Lowest level of a decomino with free and repulsive walls

· · A B ·
C D E F G
H I J · ·

In the union of these 10 unit squares, a particle has the energy ∫|∇ψ|² + ∮αψ², so that ∂ψ/∂n + αψ = 0 on the boundary. Here α = 0.5 along the top of G; and α = 0 (free, or Neumann) on every other wall. Bound the lowest eigenvalue λ, in the continuum. Also bound s = ∫ψ² over the wall with α = 0.5, for the normalized ground state.

Bounds are rounded outwards (lower ones down, upper ones up). Gaps and the bounds on s come from the printed numbers.

A constant ψ gives λ ≤ (0.5×1)/10 = 1/20. Along a straight run of squares, the energy per unit probability is at least the lowest level of an interval with the same length and end coefficients.

direction | runs | length | α at the ends | level ≥
along x | AB | 2 | 0, 0 | 0
along x | CDEFG | 5 | 0, 0 | 0
along x | HIJ | 3 | 0, 0 | 0
along y | AEJ | 3 | 0, 0 | 0
along y | BF, CH, DI | 2 | 0, 0 | 0
along y | G | 1 | 0, 0.5 | 0.4267

No square's two runs are cheaper than A's, so slicing gives only λ ≥ 0.

From above, try a piecewise bilinear ψ with these corner values:

 ·  · 16 16 15  ·
19 19 17 16 13  9
19 19 18 16 13 12
19 19 18 18  ·  ·

Summed over A to J, ∫|∇ψ|² = (4 + 34 + 0 + 16 + 16 + 54 + 60 + 0 + 6 + 16)/6 = 103/3 and ∫ψ² = (9508 + 8116 + 12996 + 11998 + 10108 + 7596 + 4998 + 12996 + 12324 + 11032)/36 = 25418/9. The integral of ψ² is 367/3 where α = 0.5. So λ ≤ 1719/50836 ≤ 0.03382.

Hersch's method gives each shared edge its own number p, and adds p∫ψ² over that edge to the energy on one side and −p∫ψ² on the other, which changes nothing in total. Each square then separates into intervals with these Robin coefficients at their ends (α at walls), and λ is at least the lowest square's level. The table gives each interval's two coefficients and its ground state, with rounded constants and coordinates measured within the square, and adds up the exact levels, each rounded down.

square | x ends: ground state | y ends: ground state | level ≥
A | (0, 0.074): cos(0.269x) | (−0.043, 0): cosh(0.209(1−y)) | 0.0722 − 0.0437 = 0.0285
B | (−0.074, 0): cosh(0.275(1−x)) | (0.108, 0): cos(0.323(1−y)) | −0.0759 + 0.1042 = 0.0283
C | (0, 0.031): cos(0.175x) | (−0.002, 0): cosh(0.0447(1−y)) | 0.0306 − 0.0021 = 0.0285
D | (−0.031, 0.075): cos(0.203x + 0.15) | (−0.013, 0): cosh(0.114(1−y)) | 0.0410 − 0.0131 = 0.0279
E | (−0.075, 0.15): cos(0.249x + 0.29) | (−0.073, 0.043): cosh(0.183(1−y) + 0.24) | 0.0621 − 0.0335 = 0.0286
F | (−0.15, 0.353): cos(0.375x + 0.38) | (0, −0.108): cosh(0.335y) | 0.1404 − 0.1121 = 0.0283
G | (−0.353, 0): cosh(0.631(1−x)) | (0, 0.5): cos(0.653y) | −0.3988 + 0.4267 = 0.0279
H | (0, 0.026): cos(0.161x) | (0, 0.002): cos(0.0447y) | 0.0257 + 0.0019 = 0.0276
I | (−0.026, 0.042): cos(0.122x + 0.21) | (0, 0.013): cos(0.114y) | 0.0148 + 0.0129 = 0.0277
J | (−0.042, 0): cosh(0.206(1−x)) | (0, 0.073): cos(0.267y) | −0.0426 + 0.0712 = 0.0286

Hence λ ≥ 0.0276, set by H. Subdividing tightens this. Each row below uses the optimal p on its grid for the lower bound, and Rayleigh–Ritz with piecewise biquadratic functions for the upper one. Graded parts grow as 1:3:5:… from both ends.

parts per side | numbers p | functions | lower | upper | gap/upper | time
1 | 12 | 57 | 0.0282 | 0.0308 | 8.4% | 9 ms
2 equal | 64 | 193 | 0.0293 | 0.0305 | 3.9% | 20 ms
4 graded | 288 | 705 | 0.02997 | 0.03027 | 0.99% | 40 ms
8 graded | 1216 | 2689 | 0.030160 | 0.030237 | 0.25% | 0.1 s
16 graded | 4992 | 10497 | 0.030211 | 0.030232 | 0.069% | 0.6 s

If α = 0.5 is changed to β, the old ground state shows that the new level is at most 0.030232 + (β − 0.5)s.

β | lower | upper | hence
0.25 | 0.018879 | 0.018893 | s ≤ 0.0455
0.45 | 0.028317 | 0.028348 | s ≤ 0.0383
0.55 | 0.031931 | 0.031971 | s ≥ 0.0339
0.75 | 0.037691 | 0.037749 | s ≥ 0.0298

The best biquadratic trial state has s = 0.0362.